Bounds on the magnetization of the periodic Anderson model on the two-leg ladder at n = 7/4

Spin-½ electrons move on an infinite one-dimensional lattice with sites A and B in each cell. Each site i also has a second orbital, labelled i′. Each cell's bonds, with the far end's cell offset in brackets, are of two types:
  α (legs): A–A(1), B–B(1), with t = 1
  β (rungs): A–B, with t = 2
Each site has three bonds.

  H = −Σ_bonds t T_ij + Σ_sites [U₂ d_i′ − v T_ii′],

with T_ij = Σ_σ (c†_iσ c_jσ + h.c.), n_i = n_i↑ + n_i↓ and d_i = n_i↑ n_i↓. Here U₂ = 4 and v = 2. There are n = 7/4 electrons per site, or 7/2 per cell. Let m be twice the total Sᶻ per site, and e(m) the lowest energy per site at that m. How large can m be in a ground state, with and without a field term −b m?

Bounds are rounded outwards (lower ones down, upper ones up), and the lines' intercepts down. Percentages come from the printed numbers, and the percentage of saturation is rounded up.

Lower bounds come from Anderson's argument. In a symmetry-averaged state equivalent terms have equal means, so one cell of H − μ Σ (n_i + n_i′) − 2bSᶻ has the same mean as any cluster operator h with the same total coefficient for each type of term. That mean is at least the lowest level of h over all particle numbers, or the sum of these if several clusters share h. All sites are equivalent. The coefficients are optimized on the sites A0 B0 (I) and A0 A1 (II), and then on A0 B0 A1 B1, in 4 s a point. Sites are named by position, so B1 is site B of cell 1. Upper bounds are from matrix-product states of bond dimension up to 56. The gap between the two is given relative to the energy 0.996 that the lowest trial state gains over uncorrelated sites, filled at random so as to minimize just the on-site terms. These have energy −3.064.

At m = 1/4, with sites numbered from 1 as listed, the coefficients on two sites, at μ = 0.19 and b = 0.02, round to
  h on I = −2(T_11′ + T_22′)/2 − 2 T_12 + 4(d_1′ + d_2′)/2 − 0.18(n_1 + n_2)/2 − 0.18(n_1′ + n_2′)/2 − 0.02(Sᶻ_1 + Sᶻ_2)/2 − 0.02(Sᶻ_1′ + Sᶻ_2′)/2.
  h on II = −2(T_11′ + T_22′)/2 − 2 T_12 + 4(d_1′ + d_2′)/2 − 0.2(n_1 + n_2)/2 − 0.2(n_1′ + n_2′)/2 − 0.06(Sᶻ_1 + Sᶻ_2)/2 − 0.06(Sᶻ_1′ + Sᶻ_2′)/2.
With 0, 1, 2, … electrons the lowest levels are about 0.00, −2.51, −4.99, −5.427, −5.428, −4.28, −2.41, 0.36, 3.28 on I; 0.00, −2.53, −5.01, −5.467, −5.468, −4.34, −2.47, 0.28, 3.20 on II. The proved minima give e ≥ [−5.4280 − 5.4680 + 0.19 × 3.5 + 0.02 × 0.5]/2 ≥ −5.111. A separate certificate, not shown, has less rounded coefficients, and its own minima over all particle numbers give −5.110.

At m = 3/2, the coefficients on two sites, at μ = 0.17 and b = 4.66, round to
  h on I = −1.29(T_11′ + T_22′)/2 − 2 T_12 + 2.59(d_1′ + d_2′)/2 − 0.11(n_1 + n_2)/2 − 0.12(n_1′ + n_2′)/2 − 8.85(Sᶻ_1 + Sᶻ_2)/2 − 5.97(Sᶻ_1′ + Sᶻ_2′)/2.
  h on II = −2.71(T_11′ + T_22′)/2 − 2 T_12 + 5.41(d_1′ + d_2′)/2 − 0.23(n_1 + n_2)/2 − 0.22(n_1′ + n_2′)/2 − 9.79(Sᶻ_1 + Sᶻ_2)/2 − 12.67(Sᶻ_1′ + Sᶻ_2′)/2.
The levels are about 0.00, −4.41, −6.23, −7.640, −7.643, −7.635, −5.16, −2.28, 2.13 on I; 0.00, −5.42, −9.26, −11.678, −11.680, −11.667, −8.15, −2.07, 4.51 on II. The proved minima give e ≥ [−7.6431 − 11.6801 + 0.17 × 3.5 + 4.66 × 3]/2 ≥ −2.375. A separate certificate with less rounded coefficients gives −2.373.

The table's other lower bounds, including all those on 4 sites, come from separate certificates that are not shown. Unless stated otherwise, what follows uses the better lower bound in each row. Full polarization is m = 7/4. Each certificate holds at every m, as a line of slope b below e(m).
m | lower bound, 2 sites | lower bound, 4 sites | upper bound | gap | the better bound's line
0 | −5.110 | −4.281 | −4.060 | 22% | −4.281
1/4 | −5.110 | −4.281 | −4.050 | 23% | −4.283 + 0.007m
3/4 | −4.907 | −3.646 | −3.500 | 15% | −4.769 + 1.497m
1 | −4.223 | −3.243 | −3.129 | 11% | −4.855 + 1.612m
5/4 | −3.538 | −2.839 | −2.625 | 21% | −5.397 + 2.046m
3/2 | −2.373 | −2.024 | −1.938 | 8.6% | −6.92 + 3.264m
7/4 | −1.208 | −1.208 | −1.058 | 15% | –
At full polarization any large enough b will do, so no line is listed.

Without a field, no line may lie above a trial energy at the ground state's m. Here the state with m = 0 reaches −4.060, so m ≤ (−4.060 + 4.769)/1.497 ≤ 0.48. That is 28% of saturation at most. By convexity and spin reversal e(0) is the minimum, so full polarization costs at least −1.208 + 4.060 = 2.852 and at most −1.058 + 4.281 = 3.223 per site. To beat the state with m = 3/2, saturation needs b ≥ (−1.208 + 1.938)/0.25 ≥ 2.920.

In a field, m minimizes e − bm. A line a + sm and a trial value Φ of e − bm then require a + (s − b)m ≤ Φ.
  At b = 0.7 the state with m = 1/4 reaches −4.225, so m ≤ (−4.225 + 4.769)/(1.497 − 0.7) ≤ 0.69.
  At b = 1.3 the state with m = 3/4 reaches −4.475, so m ≥ (−4.475 + 4.281)/(0 − 1.3) ≥ 0.14 and m ≤ (−4.475 + 4.855)/(1.612 − 1.3) ≤ 1.22.
  At b = 2 the state with m = 1 reaches −5.129, so m ≥ (−5.129 + 4.769)/(1.497 − 2) ≥ 0.71 and m ≤ (−5.129 + 6.920)/(3.264 − 2) ≤ 1.42.
  At b = 2.6 the state with m = 5/4 reaches −5.875, so m ≥ (−5.875 + 4.855)/(1.612 − 2.6) ≥ 1.03 and m ≤ (−5.875 + 6.920)/(3.264 − 2.6) ≤ 1.58.

Convexity also brackets the field that holds a given m between chords (lower limits under 0.01 are left out):
  m = 1/4: b ≤ (−3.129 + 4.281)/0.75 ≤ 1.54
  m = 3/4: b ≥ (−3.646 + 4.050)/0.5 ≥ 0.80 and b ≤ (−2.625 + 3.646)/0.5 ≤ 2.05
  m = 1: b ≥ (−3.243 + 4.050)/0.75 ≥ 1.07 and b ≤ (−2.625 + 3.243)/0.25 ≤ 2.48
  m = 5/4: b ≥ (−2.839 + 3.500)/0.5 ≥ 1.32 and b ≤ (−1.058 + 2.839)/0.5 ≤ 3.57
  m = 3/2: b ≥ (−2.024 + 2.625)/0.25 ≥ 2.40 and b ≤ (−1.058 + 2.024)/0.25 ≤ 3.87